Flux 0 or π in the t–J model on the two-leg ladder

Spin-½ electrons move on an infinite one-dimensional lattice with sites A and B in each cell, and the operators c are projected so that no site is doubly occupied. Each cell's bonds, with the far end's cell offset in brackets, are of two types:
  α (legs): A–A(1), B–B(1), with t = 1, J = 1
  β (rungs): A–B, with t = 1.5, J = 2.25
Each site has three bonds.

  H = Σ_bonds [−t T_ij + J(S_i·S_j − (1/4) n_i n_j)],

with T_ij = Σ_σ (c†_iσ c_jσ + h.c.), n_i = n_i↑ + n_i↓ and S_i the spin at i. In a second model t has the opposite sign on B–B(1), in every cell. Which has the lower ground-state energy per site e, at n = 1/6, 1/4, 1/2, 2/3 and 3/4 electrons per site?

Bounds are rounded outwards (lower ones down, upper ones up). Gaps come from the printed numbers.

Only the product of signs around a ring matters. The mean diagonal element of the k-th power of the matrix −t_ij sums closed walks of k steps. For k = 2 to 6 it is 4.25, 0, 38.0625, 0 and 385.765625 in the first model, and 4.25, 0, 20.0625, 0 and 102.265625 in the second, so rings of four sites tell them apart.

Lower bounds come from Anderson's argument. In a symmetry-averaged state equivalent terms have equal means, so one cell of H − μ Σ n_i has the same mean as any cluster operator h with the same total coefficient for each type of term. That mean is at least the lowest level of h over all particle numbers. All sites are equivalent. In the second model the symmetries may change signs of c, so within a type a hopping on a reversed bond counts with a minus sign. The coefficients are optimized on the sites A0 B0 A1 B1 A2, and then on A0 B0 A1 B1 A2 B2 A3 B3 A4 B4, there with T_ij and S_i·S_j allowed on further pairs, in 5 s a point. Sites are named by position, so B1 is site B of cell 1. Upper bounds are from matrix-product states of bond dimension up to 56. The gap between the two is given relative to the energy that the upper bound gains over uncorrelated sites, filled at random.

For the first model at n = 1/2, with sites numbered from 1 as listed, the coefficients on five sites, at μ = −0.914, round to
  h = −0.646 T_13 − 0.537 T_24 − 0.817 T_35 − 0.222 T_12 − 1.278 T_34 + 0.415 S_1·S_3 + 0.749 S_2·S_4 + 0.836 S_3·S_5 + 0.317 S_1·S_2 + 1.933 S_3·S_4 − 0.052 n_1 n_3 − 0.297 n_2 n_4 − 0.151 n_3 n_5 − 0.048 n_1 n_2 − 0.5145 n_3 n_4 − 0.17 n_1 + 0.116 n_2 + 0.941 n_3 + 0.824 n_4 + 0.117 n_5.
With 0, 1, 2, … electrons the lowest levels are about 0.00, −1.12, −1.841, −1.841, −1.841, −1.18. The proved minimum gives e ≥ [−1.8409 − 0.914]/2 ≥ −1.3775.

For the second, the coefficients on five sites, at μ = −1.62, round to
  h = −1.12 T_13 + 0.72 T_24 − 0.16 T_35 − 0.65 T_12 − 0.85 T_34 + 0.89 S_1·S_3 + 0.99 S_2·S_4 + 0.12 S_3·S_5 + 1.11 S_1·S_2 + 1.14 S_3·S_4 − 0.85 n_1 n_3 − 0.71 n_2 n_4 + 1.06 n_3 n_5 − 0.3625 n_1 n_2 − 0.2 n_3 n_4 + 1.1 n_1 + 1.07 n_2 + 0.57 n_3 + 0.99 n_4 − 0.49 n_5.
The levels are about 0.00, −0.690, −0.725, −0.724, −0.61, 0.10. The proved minimum gives e ≥ [−0.7248 − 1.62]/2 = −1.1724. A separate certificate, not shown, has less rounded coefficients, and its own minimum over all particle numbers gives −1.1713.

The table's other lower bounds, including all those on 10 sites, come from separate certificates that are not shown. Unless stated otherwise, what follows uses the better lower bound in each row.
n | model | lower bound, 5 sites | lower bound, 10 sites | upper bound | uncorrelated sites | gap
1/6 | first | −0.5834 | −0.5660 | −0.5509 | −0.0148 | 2.8%
1/6 | second | −0.4338 | −0.4252 | −0.4115 | −0.0148 | 3.5%
1/4 | first | −0.8439 | −0.8035 | −0.7823 | −0.0332 | 2.8%
1/4 | second | −0.6506 | −0.6207 | −0.6008 | −0.0332 | 3.5%
1/2 | first | −1.3775 | −1.2616 | −1.2352 | −0.1328 | 2.4%
1/2 | second | −1.1713 | −1.0943 | −1.0681 | −0.1328 | 2.8%
2/3 | first | −1.4619 | −1.3780 | −1.3577 | −0.2361 | 1.8%
2/3 | second | −1.3829 | −1.2745 | −1.2519 | −0.2361 | 2.2%
3/4 | first | −1.4718 | −1.4068 | −1.3951 | −0.2988 | 1.1%
3/4 | second | −1.4389 | −1.3401 | −1.3204 | −0.2988 | 1.9%

The second energy minus the first lies, at
  n = 1/6: between −0.4252 + 0.5509 = 0.1257 and −0.4115 + 0.5660 = 0.1545, so the first model is lower.
  n = 1/4: between −0.6207 + 0.7823 = 0.1616 and −0.6008 + 0.8035 = 0.2027, so the first model is lower.
  n = 1/2: between −1.0943 + 1.2352 = 0.1409 and −1.0681 + 1.2616 = 0.1935, so the first model is lower.
  n = 2/3: between −1.2745 + 1.3577 = 0.0832 and −1.2519 + 1.3780 = 0.1261, so the first model is lower.
  n = 3/4: between −1.3401 + 1.3951 = 0.055 and −1.3204 + 1.4068 = 0.0864, so the first model is lower.
The 5-site bounds already decide n = 1/6, 1/4 and 1/2.